Diffusion coefficient of a generalized exclusion process with up to 3 particles a site

Each site of an infinite chain holds 0 to 3 particles. Strings of adjacent sites change at these rates:
10 ⇌ 01: 1 both ways
11 ⇌ 02: 1 both ways
12 ⇌ 03: 6 forward, 3 back
20 ⇌ 11: 1 both ways
21 ⇌ 12: 4 both ways
22 ⇌ 13: 2 forward, 1 back
30 ⇌ 21: 3 forward, 6 back
31 ⇌ 22: 1 forward, 2 back
32 ⇌ 23: 4 both ways
In equilibrium the sites are independent, and 0, 1, 2, 3 have probabilities 1/2, 1/4, 1/8, 1/8. Particles are conserved, so there is no gap: if nothing else is conserved, hydrodynamics predicts that a wave of small wave number k relaxes at the rate Dk². Bound the Green–Kubo coefficient D.

Bounds are rounded outwards (lower ones down, upper ones up). Percentages come from the printed bounds, and the one after “at least” is rounded down.

The density is 7/8, and the particle number's variance per site is χ = 71/64. By the Varadhan–Spohn formula, Dχ is the infimum of ΣPc(d + δG)². The sum is over the forward moves, of probability P, rate c and particle displacement d, and δG is the change in any weighted count G of local patterns. G = 0 gives Dχ ≤ (1/8) + (1/16) + (1/32)(6) + (1/16) + (1/32)(4) + (1/64)(2) + (1/16)(3) + (1/32) + (1/64)(4) = 7/8, so D ≤ 56/71.

Upper bounds. Let N count a pattern, with * for any site. Scaling one count optimally removes b²/A, where b = ΣPc·d·δG and A = ΣPc·δG². For G = N(13) − N(31), the flux Pc splits by (d, δG) as (1, −2): 3/512, (1, −1): 19/128, (1, 0): 77/128, (1, 1): 15/128, (1, 2): 1/512. The distinct gains from a pattern of up to 2 sites that contains no 0, alone or less its mirror image:
G | b | A | D ≤
N(12) | −7/256 | 221/512 | 0.7872
N(13) | −5/256 | 85/512 | 0.7867
N(23) | 5/256 | 133/1024 | 0.7861
N(12) − N(21) | −7/128 | 85/128 | 0.7847
N(13) − N(31) | −5/128 | 19/64 | 0.7841
N(23) − N(32) | 5/128 | 21/64 | 0.7846
Together, N(13) − N(31), N(12) − N(21) and N(23) − N(32) have A = [[152,−82,−67], [−82,340,101], [−67,101,168]]/512 and b = (−5/128, −7/128, 5/128). The weights −A⁻¹b = (0.151, 0.166, −0.158) remove b·A⁻¹b, and give D ≤ 0.7697.

Lower bounds. Take other reversible rates a, of either sign, on the same moves, such that forward minus backward rates in a window equal h(window less its last site) − h(window less its first). Then ΣPa·δG = 0 for every G, and Cauchy–Schwarz gives Dχ ≥ (ΣPad)²/Σ(Pa²/c).
With each rule padded to 2 sites, take a = 3 for 10→01, 2 for 11→02, 12 for 12→03, 2 for 20→11, 11 for 21→12, 6 for 22→13, 6 for 30→21, 3 for 31→22, 4 for 32→23. Then h = 3[1] + 2[2] + 6[3], where brackets test a pattern. So Dχ ≥ (63/32)²/(601/128), and D ≥ 0.7441.

Optimizing over all patterns, or all such rates, within a window:
sites | independent choices of a | D ≥ | D ≤ | seconds
2 | 3 | 0.7449 | 0.7697 | 0.01
3 | 3 | 0.7449 | 0.7665 | 0.07
4 | 24 | 0.7622 | 0.7661 | 1
5 | 78 | 0.7629 | – | 1

So 0.7629 ≤ D ≤ 0.7661, a width of 0.42% of the upper bound. The uncorrelated estimate G = 0 is too high by at least 2.9%. With the same rates at other densities (a on 4 sites, G on 3):
density | bound from G = 0 | D ≥ | D ≤
183/3088 | 0.9057 | 0.9043 | 0.9044
27/130 | 0.8072 | 0.7994 | 0.7998
105/46 | 1.083 | 1.056 | 1.065
2367/832 | 2.038 | 2.032 | 2.034